Lower bounds from smaller clusters, for an exciton on a neutral double donor with hole mass 1 and electron mass 1.5 in a plane

Five point charges move in a continuous plane, with H = Σ pᵢ²/2mᵢ + Σᵢ<ⱼ qᵢqⱼ/rᵢⱼ and ħ = 1. Particles 1 to 5 have charges +2, −1, −1, −1, +1 and masses ∞, 1.5, 1.5, 1.5, 1. E is the bottom of the spectrum. No exclusion principle is imposed, as if identical particles were bosons or all had different internal states. Labels such as 12 name groups of particles. Bound E by splitting H.

Bounds are rounded outwards (lower ones down, upper ones up). Gaps, and percentages of them, come from the printed numbers.

If H is split into pieces, E is at least the sum of their ground energies. An attraction −g/r with kinetic energy νk²/2, where the momentum k is conjugate to the separation, has the ground energy −2g²/ν. An isolated pair has ν = 1/mᵢ + 1/mⱼ:
attracting pairs | g | ν | energy alone
12, 13, 14 | 2 | 2/3 | −12
25, 35, 45 | 1 | 5/3 | −1.2

Drop the repulsions (15, 23, 24, 34) and divide each particle's kinetic energy equally among its attractions. Rounded down, the pairs get ν₁₂ = ν₁₃ = ν₁₄ = 1/3; ν₂₅ = ν₃₅ = ν₄₅ = 2/3, so E ≥ −2[3 × 4/(1/3) + 3 × 1/(2/3)] = −81.000. Better, particle 2 gives all to 12; 3 gives all to 13; 4 gives all to 14; 5 gives 1/3 to 25, 1/3 to 35 and 1/3 to 45. Then ν₁₂ = ν₁₃ = ν₁₄ = 2/3; ν₂₅ = ν₃₅ = ν₄₅ = 1/3, and E ≥ −2[3 × 4/(2/3) + 3 × 1/(1/3)] = −54.000.

Any combination Σcₙpₙ with cⱼ − cᵢ = 1 (and c₁ = 0) is conjugate to the separation of i and j. A semidefinite program picks
k₁₂ = p₂ + 0.008p₃ + 0.008p₄ + 0.126p₅, ν₁₂ = 0.626
k₁₃ = 0.008p₂ + p₃ + 0.008p₄ + 0.126p₅, ν₁₃ = 0.626
k₁₄ = 0.008p₂ + 0.008p₃ + p₄ + 0.126p₅, ν₁₄ = 0.626
k₂₅ = −0.254p₂ + 0.035p₃ + 0.035p₄ + 0.746p₅, ν₂₅ = 0.58
k₃₅ = 0.035p₂ − 0.254p₃ + 0.035p₄ + 0.746p₅, ν₃₅ = 0.58
k₄₅ = 0.035p₂ + 0.035p₃ − 0.254p₄ + 0.746p₅, ν₄₅ = 0.58
To three decimals, Σνk² is 0.665p₂² + 0.665p₃² + 0.665p₄² + 0.998p₅² + 0.001p₂·p₃ + 0.001p₂·p₄ + 0.001p₂·p₅ + 0.001p₃·p₄ + 0.001p₃·p₅ + 0.001p₄·p₅, and twice the kinetic energy is 0.667p₂² + 0.667p₃² + 0.667p₄² + p₅². Unrounded, the latter minus the former is positive semidefinite. So E ≥ −2[3 × 4/0.626 + 3 × 1/0.58] ≥ −48.684.

A triple can also keep part of a repulsion. Each takes a positive part of the kinetic form, which fixes its three ν (rounded here, with their shares of the isolated values; the rest of each is spent in triples that lack that pair). Its energy is at least inf (hφ)/φ for its Hamiltonian h and any φ > 0 (Barta). Here log φ is a polynomial of 255 terms in compactified distances, and Bernstein expansions verify the infimum. With optimized shares:
123 (and likewise 124, 134): potential −0.82/r₁₂ − 0.82/r₁₃ + 1/r₂₃, with ν₁₂ = 0.2560 (38%), ν₁₃ = 0.2560 (38%), ν₂₃ = 0.4465 (33%). Its pair 12 alone would have −5.253, and the triple is above −5.3428.
125 (and likewise 135, 145): potential −0.36/r₁₂ − 1/r₂₅ + (2/3)/r₁₅, with ν₁₂ = 0.1515 (23%), ν₂₅ = 0.8094 (49%), ν₁₅ = 0.2999 (30%). Its pair 25 alone would have −2.471, and the triple is above −2.5271.
No attraction goes to 235, 245 or 345. So E ≥ −3 × 5.3428 − 3 × 2.5271 ≥ −23.610.

From above, 300 correlated Gaussians give E ≤ −20.844, in ball arithmetic. Relative to that energy:
pieces | E ≥ | gap | seconds
pairs, equal shares | −81.000 | 289% | –
pairs, tuned shares | −54.000 | 159% | –
pairs, mixed momenta | −48.684 | 134% | 0.03
triples | −23.610 | 13% | 94
Thus −23.610 ≤ E ≤ −20.844, from the row for triples. Triples close 90% of the gap that pairs leave.

The rest is uncertified. The triples' own trial energies add up to −23.206, so up to about 15% of their gap comes from bounding them, and the rest from the splitting. With the repulsions dropped, the best triples would give about −47.1. In the Gaussian state the repulsion is 4.20 (15) and 12.3 (23, 24, 34), or 59% of the pairs' gap of 27.840. Each triple's mean in that state exceeds its bound. The last column is the loss, relative to |E|, of the best splitting without that triple and its copies.
triple | mean | excess, over all copies | loss without it
123 (×3) | −4.8407 | 1.5063 | 64%
125 (×3) | −2.1074 | 1.2591 | 33%

The relaxations' optimal ⟨1/r⟩, beside the Gaussian state's:
pairs | coupling | pairs' optimum | triples' optimum | Gaussians
12, 13, 14 | −2 | 12.8 | 8.0 | 8.55
15 | +2 | dropped | 2.2 | 2.10
23, 24, 34 | +1 | dropped | 2.5 | 4.10
25, 35, 45 | −1 | 6.90 | 3.5 | 2.30